Weighted clusters for the spin-1/2 XXZ model on the J₁–J₂ body-centred cubic lattice, J = (1, 0.6), Δ = 0.5

Spins 1/2 sit on the infinite J₁–J₂ body-centred cubic lattice. Its 3D cell has one site (A), and A(1,0,0) is A shifted by (1,0,0) cells. Each cell's seven bonds form two symmetry classes:
class 1, J₁ = 1: A–A(1,0,0), A–A(0,1,0), A–A(0,0,1), A–A(1,1,1) (first neighbours, making a connected net)
class 2, J₂ = 0.6: A–A(1,1,0), A–A(1,0,1), A–A(0,1,1) (second neighbours, making separate nets)
H = Σ J (SˣᵢSˣⱼ + SʸᵢSʸⱼ + Δ SᶻᵢSᶻⱼ) counts each bond once, with Δ = 0.5 and ħ = 1. Bound the ground-state energy per site, e.

Bounds are rounded outwards (lower ones down, upper ones up). Unless stated otherwise, gaps and percentages come from the printed numbers.

Let t₁, t₂ be the means of ⟨SˣSˣ + SʸSʸ⟩ over each class and z₁, z₂ those of ⟨SᶻSᶻ⟩ over each class. Then e = 4t₁ + 1.8 t₂ + 2z₁ + 0.9 z₂. One bond splits by its total Sᶻ, with levels −0.625, 0.375, 0.125 in class 1; −0.375, 0.225, 0.075 in class 2. Term by term, e ≥ −4 × 0.625 − 3 × 0.375 = −3.6250.

Any state bounds e from above. These repeat a unit along the given cell vectors, perhaps with commuting or disjoint gates on top, so that interval arithmetic can evaluate them on the infinite lattice.
optimized unit | repeated by | e ≤
two unentangled spins | (1,1,0) (1,0,1) (0,1,1) | −0.55 + 10⁻⁶
two spins with 14 commuting gates exp(−iθSᶻSᶻ), one a bond, in local axes | (1,1,0) (1,0,1) (0,1,1) | −0.6588
one 16-site cluster | (2,2,0) (2,0,2) (0,2,2) | −0.6141
one 16-site cluster joined by four 4-site gates | (2,2,0) (2,0,2) (0,2,2) | −0.6416

For Anderson's cluster bound, spread one cell's total couplings, 4 for t₁, 1.8 for t₂, 2 for z₁ and 0.9 for z₂, over the matching terms in a cluster, to make an operator W. Averaged over its symmetry copies, ⟨W⟩ = e in the ground state, so e ≥ λ for its lowest eigenvalue λ. The weights can be tuned, and other terms added with weights that cancel over equivalent places, since neither changes that average. These are six of 50 clusters tried with tuned weights, each the best trade-off of bound and simplicity in its size range, except IV, picked as a weaker contrast:
I, a triangle with two of its 25 neighbours: A, A(1,0,0), A(0,0,−1), A(1,1,0), A(0,−1,−1)
II, a tetrahedron with three of its 28 neighbours: A, A(1,0,0), A(0,0,−1), A(0,−1,−1), A(−1,−1,−1), A(1,1,0), A(1,0,−1)
III, a triangle with six of its 25 neighbours: A, A(1,0,0), A(0,0,−1), A(1,1,0), A(0,−1,−1), A(0,1,0), A(0,−1,0), A(1,1,1), A(−1,−1,−1)
IV, A with eight of its 14 neighbours: A, A(1,0,0), A(−1,0,0), A(0,1,0), A(0,−1,0), A(0,0,1), A(0,0,−1), A(1,1,1), A(−1,−1,−1)
V, A with eleven of its 14 neighbours: A, A(−1,0,0), A(1,0,0), A(0,−1,0), A(0,0,−1), A(1,1,1), A(0,1,0), A(0,0,1), A(−1,−1,−1), A(−1,−1,0), A(−1,0,−1), A(0,1,1)
VI, a triangle with eleven of its 25 neighbours: A, A(1,0,0), A(0,0,−1), A(1,0,−1), A(1,0,1), A(−1,0,−1), A(−1,0,0), A(0,0,1), A(0,1,0), A(0,−1,0), A(1,1,1), A(−1,−1,−1), A(−1,−1,0), A(0,1,1)

The table has certified lower bounds on e, with the number of free weights in brackets. The gap is from a row's best bound to the best trial state's energy, relative to that energy's magnitude, 0.6588.
cluster | sites | bonds by class | equal weights | tuned weights | added pair terms | added four-site terms | gap | seconds
I | 5 | 6+3 | −1.0209 | −1.0178 (4) | none free | −1.0178 (6) | 54% | <0.1
II | 7 | 10+6 | −0.9681 | −0.8877 (16) | −0.8860 (18) | −0.8860 (125) | 34% | 0.4
III | 9 | 14+9 | −0.9216 | −0.8052 (12) | −0.7968 (16) | −0.7763 (182) | 18% | 3
IV | 9 | 8+12 | −0.9460 | none free | none free | none free | 44% | 0.5
V | 12 | 20+15 | −0.9363 | −0.7479 (18) | −0.7413 (32) | not run | 13% | 5
VI | 14 | 26+16 | −0.8875 | −0.7419 (28) | −0.7194 (54) | not run | 9.2% | 57
On VI, tuned weights close 64% of the gap from −0.8875 and added pair terms 9.8%. The 7 sites of II beat the 9 of IV by 0.06.

Number the sites of III from 1 to 9. Each row's terms share its weight evenly.
for | terms | equal weight | mean in a ground state of that W | tuned weight
t₁ | 1–2, 1–3 | 4/7 | −0.127 | 1.17
t₁ | 1–6, 1–7, 1–8, 1–9 | 8/7 | −0.183 | 1.67
t₁ | 2–4, 2–5, 3–4, 3–5 | 8/7 | −0.161 | 0.66
t₁ | 4–6, 4–8, 5–7, 5–9 | 8/7 | −0.220 | 0.5
t₂ | 1–4, 1–5 | 0.4 | 0.148 | 0.81
t₂ | 2–3 | 0.2 | −0.104 | 0.22
t₂ | 2–7, 2–8, 3–6, 3–9 | 0.8 | −0.073 | 0.4
t₂ | 6–8, 7–9 | 0.4 | −0.026 | 0.37
z₁ | 1–2, 1–3 | 2/7 | −0.052 | 0.46
z₁ | 1–6, 1–7, 1–8, 1–9 | 4/7 | −0.076 | 1.16
z₁ | 2–4, 2–5, 3–4, 3–5 | 4/7 | −0.073 | 0.24
z₁ | 4–6, 4–8, 5–7, 5–9 | 4/7 | −0.102 | 0.14
z₂ | 1–4, 1–5 | 0.2 | 0.054 | 0.57
z₂ | 2–3 | 0.1 | −0.051 | 0.08
z₂ | 2–7, 2–8, 3–6, 3–9 | 0.4 | −0.041 | 0.14
z₂ | 6–8, 7–9 | 0.2 | −0.023 | 0.11
Equal weights let t₂ be −0.104 on 2–3 but 0.148 on the equivalent 1–4. Tuning gives these two terms the weights 0.22 and 0.41, and both means become 0.122 in a mixture of the tuned W's lowest states. For total Sᶻ = 1/2, 3/2, 5/2, 7/2, 9/2, W's lowest levels are −0.8052, −0.8052, −0.7834, −0.6669, 0.7250. With these rounded weights, interval Cholesky factorization proves W ≥ −0.8053, so e ≥ −0.8053. The table's −0.8052 comes from a separate certificate, with the weights tuned to seven decimals.

That optimum still tells apart operators that the lattice makes equivalent. Added terms equalize the sets (a) and (b) in turn.
set | added terms | mean just before its turn | weight
(a) | SˣSˣ + SʸSʸ on 2–6, 2–9, 3–7, 3–8 | 0.273 | 0.387
(a) | SˣSˣ + SʸSʸ on 4–5 | 0.214 | −0.422
(a) | SˣSˣ + SʸSʸ on 6–9, 7–8 | 0.279 | 0.035
(b) | Sᶻ₃Sᶻ₈, Sᶻ₂Sᶻ₆, Sᶻ₃Sᶻ₇, Sᶻ₂Sᶻ₉ | −0.031 | 0.27
(b) | Sᶻ₄Sᶻ₅ | −0.045 | −0.303
(b) | Sᶻ₇Sᶻ₈, Sᶻ₆Sᶻ₉ | −0.034 | 0.033
The 16 earlier weights are now 1.092, 1.579, 0.542, 0.787, 0.79, 0.187, 0.481, 0.342, 0.402, 1.138, 0.258, 0.202, 0.722, 0.036, 0.078, 0.064. With this rounding, W ≥ −0.7970, so e ≥ −0.7970, a gain of 0.0083. With unrounded weights, the two steps bring 69% and 31% of the gain. The table's −0.7968 comes from a separate certificate, with the weights tuned to seven decimals.

The best lower bound is the table's entry for VI with added pair terms, whose certificate isn't printed. So −0.7194 ≤ e ≤ −0.6588, which is 0.1088 to 0.1694 below the unentangled state's −0.55.
uncertified mean | optimum of cluster VI | best trial state | difference × coefficient in e
t₁ | −0.2345 | −0.2488 | −0.0572
t₂ | 0.1668 | 0.2190 | 0.0940
z₁ | −0.0463 | −0.0339 | 0.0248
z₂ | 0.0121 | 0.0111 | −0.0009
The last column adds up to 0.0607, which differs from cluster VI's gap of 0.0606 owing to rounding.

Retuning cluster V, without added terms, at other values of Δ gives these bounds, beside its uncertified means:
Δ | e ≥ | t₁ | t₂ | z₁ | z₂
−0.1 | −0.6567 | −0.25 | 0.18 | −0.04 | 0.01
0.1 | −0.6841 | −0.25 | 0.17 | −0.04 | 0.01
0.3 | −0.7142 | −0.24 | 0.16 | −0.04 | 0.01
0.7 | −0.7855 | −0.21 | 0.12 | −0.05 | 0.001
0.9 | −0.8278 | −0.20 | 0.09 | −0.06 | 0.003
1.3 | −0.9594 | −0.12 | 0.01 | −0.14 | 0.09
Used as a trial state at another Δ, the original ground state has energy e + (4z₁ + 1.8 z₂)(Δ − 0.5), which can't be below that row's bound. Since e ≤ −0.6588, Δ = 1.3 gives 4z₁ + 1.8 z₂ ≥ (−0.9594 + 0.6588)/0.8 ≥ −0.376 and Δ = −0.1 gives 4z₁ + 1.8 z₂ ≤ (−0.6567 + 0.6588)/(−0.6) ≤ −0.003.